H in a magnetic field of 4 and in a tube of radius 1.5, m = −1: a short moment bootstrap, with its complete proof

An electron moves at distance r from a charge 1 fixed at the origin, and at distance ρ from the z axis. A magnetic field of strength 4 is parallel to z. In the symmetric gauge, and with spin left out, it adds 4²/8 times the squared distance from the axis, and 4/2 times the angular momentum about it. A hard wall confines it to ρ ≤ 1.5. E is the lowest level with angular momentum −1 about the z axis. In atomic units
  H = −∇²/2 + V, with V = −1/r − 2 + 2ρ².
A large variational calculation gives E ≈ 1.77933 (computed). The task is to bound E from below without a basis set, by a proof that can be checked by hand.

The configurations are 0 ≤ ρ ≤ r with ρ ≤ 1.5. The lowest state is unique and has no nodes beyond those that its symmetry forces, so it is χ times a function of r and ρ, where χ = x − iy. As ∇²χ = 0, ∇²(χf) = χΔf, where Δf = ∇²f + 2∇χ·∇f/χ. Then
  |∇r|² = 1, |∇ρ|² = 1, ∇r·∇ρ = ρ/r, Δr = 4/r, Δρ = 3/ρ.

Let ψ be the lowest state, ⟨X⟩ the mean of X with weight |ψ|², and g = ∇ ln(ψ/χ). For any function f, ⟨f(H − E)⟩ = 0, which after integrating by parts reads
  ⟨f|g|²/2 + f(V − E) − Δf/4⟩ = 0.
For any vector field Y, integrating by parts gives
  ⟨Y·g + div Y/2⟩ = 0,
where div includes the weight |χ|², so that div(h∇v) = ∇h·∇v + hΔv. Here Y and ∇f must stay bounded near the charges, have no jumps, and grow at most like a power, so that no boundary term is left. The bootstrap keeps a few of these identities, forgets that they come from a wave function, and allows any probability distribution of the configuration and of g that satisfies them. The bound is the lowest energy of any allowed distribution. An identity that this distribution already satisfies can't improve it alone. One that it violates may not either, if other distributions tie with it. To prove a bound, add the identities with multipliers, so that f and Y become sums. Completing the square in g gives
  ⟨f(V − E) − Δf/4 + div Y/2 − |Y|²/(2f)⟩ ≤ 0, provided that f ≥ 0.
So if the function in these brackets is nowhere negative with E₀ in place of E, then (E − E₀)⟨f⟩ ≥ 0, and E ≥ E₀. “Proved” means that this was verified rigorously for all configurations by Bernstein subdivision. Proved bounds are rounded outwards. Limits are for ε → 0⁺, and a vanishing probability can still add to a mean that is large there. The distributions are rounded, so they meet even the kept identities only to within about 3% of their terms.

Each round scans a list of 10 simple identities for single additions, taking each f with its matching Y. It also looks for groups, by adding all the identities up to some degree and, if they gain, dropping the least useful in turn. It sets aside additions that gain too little, are numerically doubtful, or would bring more than 6 new identities or 11 in all. Of the rest it keeps the one with the largest estimate of ln(old gap/new gap)/(n + 1), even if another has a better bound. Here n is the number of identities added, and the gap is to the computed E. Any other additions shown are picked afterwards, and only if their bounds are worse and don't nearly tie. The tests on the distributions also come afterwards, and play no part in the choice.

Start with (1) and (2):
  (1) f = 1: ⟨|g|²⟩/2 − ⟨1/r⟩ − 2 + 2⟨ρ²⟩ − E = 0.
  (2) Y = ∇r: ⟨∇r·g⟩ + 2⟨1/r⟩ = 0.
With f = 1 and Y = 0.5∇r, E ≥ −2.2 is proved.
The allowed distribution with the lowest energy is about this one (computed), which no wave function has:
  probability 0.88 at r = 1/ε, ρ = 0 (far away, along the axis), with g = −0.5∇r
  probability 0.12 at r = 0.5, ρ = 0 (along the axis), with g = −0.5∇r

Round 1. Some of the candidate identities, tested on this distribution with E = −2.2:
  (3) f = r: ⟨r|g|²⟩/2 − ⟨1/r⟩ − 1 − 2⟨r⟩ + 2⟨rρ²⟩ − E⟨r⟩ = 0.
    Here the left side tends to +∞.
  (4) Y = r∇r: ⟨r∇r·g⟩ + 5/2 = 0.
    Here the left side tends to −∞.
  (5) Y = ρ²∇r: ⟨ρ²∇r·g⟩ + 3⟨ρ²/r⟩ = 0.
    Here the left side is 0 + 0 ≈ 0.00.
  (6) Y = ρ∇ρ: ⟨ρ∇ρ·g⟩ + 2 = 0.
    Here the left side is 0 + 2.00 ≈ 2.00.
Adding identities to those kept so far would give (computed):
  (3) and (4): no gain (meaning under about 1% of what is left to gain)
  (5): no gain
  (6): E ≥ 1.0
Keep (6). With f = 1 and Y = 0.6∇r + 1.6ρ∇ρ, E ≥ 0.95 is proved.
The allowed distribution with the lowest energy is about this one (computed), which no wave function has:
  probability 1 at r = 0.936, ρ = 0.936 (perpendicular to the axis), with g = −0.6∇r − 1.5∇ρ

Round 2. Some of the candidate identities, tested on this distribution with E = 0.95:
  (3) as above.
    Here the left side is 2.06 − 1.07 − 1.00 − 1.87 + 1.64 − 0.89 ≈ −1.13.
  (7) Y = rρ∇ρ: ⟨rρ∇ρ·g⟩ + 2⟨r⟩ + ⟨ρ²/r⟩/2 = 0.
    Here the left side is −1.84 + 1.87 + 0.47 ≈ 0.50.
  (5) as above.
    Here the left side is −1.84 + 2.81 ≈ 0.97.
  (4) as above.
    Here the left side is −1.97 + 2.50 ≈ 0.53.
  (8) f = ρ²: ⟨ρ²|g|²⟩/2 − 2 − ⟨ρ²/r⟩ − 2⟨ρ²⟩ + 2⟨ρ⁴⟩ − E⟨ρ²⟩ = 0.
    Here the left side is 1.93 − 2.00 − 0.94 − 1.75 + 1.54 − 0.83 ≈ −2.05.
  (9) f = r²: ⟨r²|g|²⟩/2 − 5/2 − ⟨r⟩ − 2⟨r²⟩ + 2⟨r²ρ²⟩ − E⟨r²⟩ = 0.
    Here the left side is 1.93 − 2.50 − 0.94 − 1.75 + 1.54 − 0.83 ≈ −2.55.
  (10) Y = r²∇r: ⟨r²∇r·g⟩ + 3⟨r⟩ = 0.
    Here the left side is −1.84 + 2.81 ≈ 0.97.
Adding identities to those kept so far would give (computed):
  (5): E ≥ 1.09
  (5) and (8): E ≥ 1.11
  (3), (4) and (7): E ≥ 1.18
  (9) and (10): no gain
Keep (3), (4) and (7). Leaving one of them out would give, for example (computed):
  (3) and (7) alone: no gain
  (3) and (4) alone: no gain
With none left out, the optimum is near f = 1 + 0.882r and Y = (0.945 + 1.13r)∇r + (0.832ρ + 1.76rρ)∇ρ.
One more round was tried, but did not end in a better proved bound. The best bound proved along the way, by Bernstein subdivision, is E ≥ 1.16, with f = 1 + 0.9r and Y = (1 + 1.1r)∇r + (0.83ρ + 1.8rρ)∇ρ.

For a short proof, settle for E₀ = 1.1. Try larger and larger scales for the multipliers, rounding them to whole numbers one at a time and optimizing the rest again. The shortest proof found has f = 10 + 9r and Y = (10 + 11r)∇r + (8ρ + 18rρ)∇ρ. Then
  Δf = 36/r
  div Y = 40/r + 87 + 72r + 18ρ²/r
  |Y|² = (10 + 11r)² + (8ρ + 18rρ)² + 2ρ(10 + 11r)(8ρ + 18rρ)/r
  U = f(V − E₀) − Δf/4 + div Y/2 = 1/r + 3.5 + 8.1r + 9ρ²/r + 20ρ² + 18rρ²
No term of f is negative, so it remains to show that 2fU ≥ |Y|². Multiply by D = 5r, which is positive:
  2DU = 10 + 35r + 81r² + 90ρ² + 200rρ² + 180r²ρ²
  D|Y|² = 500r + 1100r² + 800ρ² + 605r³ + 3000rρ² + 3420r²ρ² + 1620r³ρ²
  N = D(2fU − |Y|²) = 100 − 60r + 25r² + 100ρ² + 124r³ − 190rρ² + 180r²ρ²
N/(Df²) is lowest near r = 1, ρ = 0.01, so try simple squares, including some that are small there, along with factors that can't be negative in any configuration, and choose among them by linear programming:
  N = 5(1 − r)²(20 + 20r + 19ρ²) + 40r + 125r² + 5ρ² + 24r³ + 85r²ρ²
In the final forms, every term is a product of squares and of factors that are nonnegative in the allowed ranges, so N ≥ 0 everywhere, and E ≥ 1.1.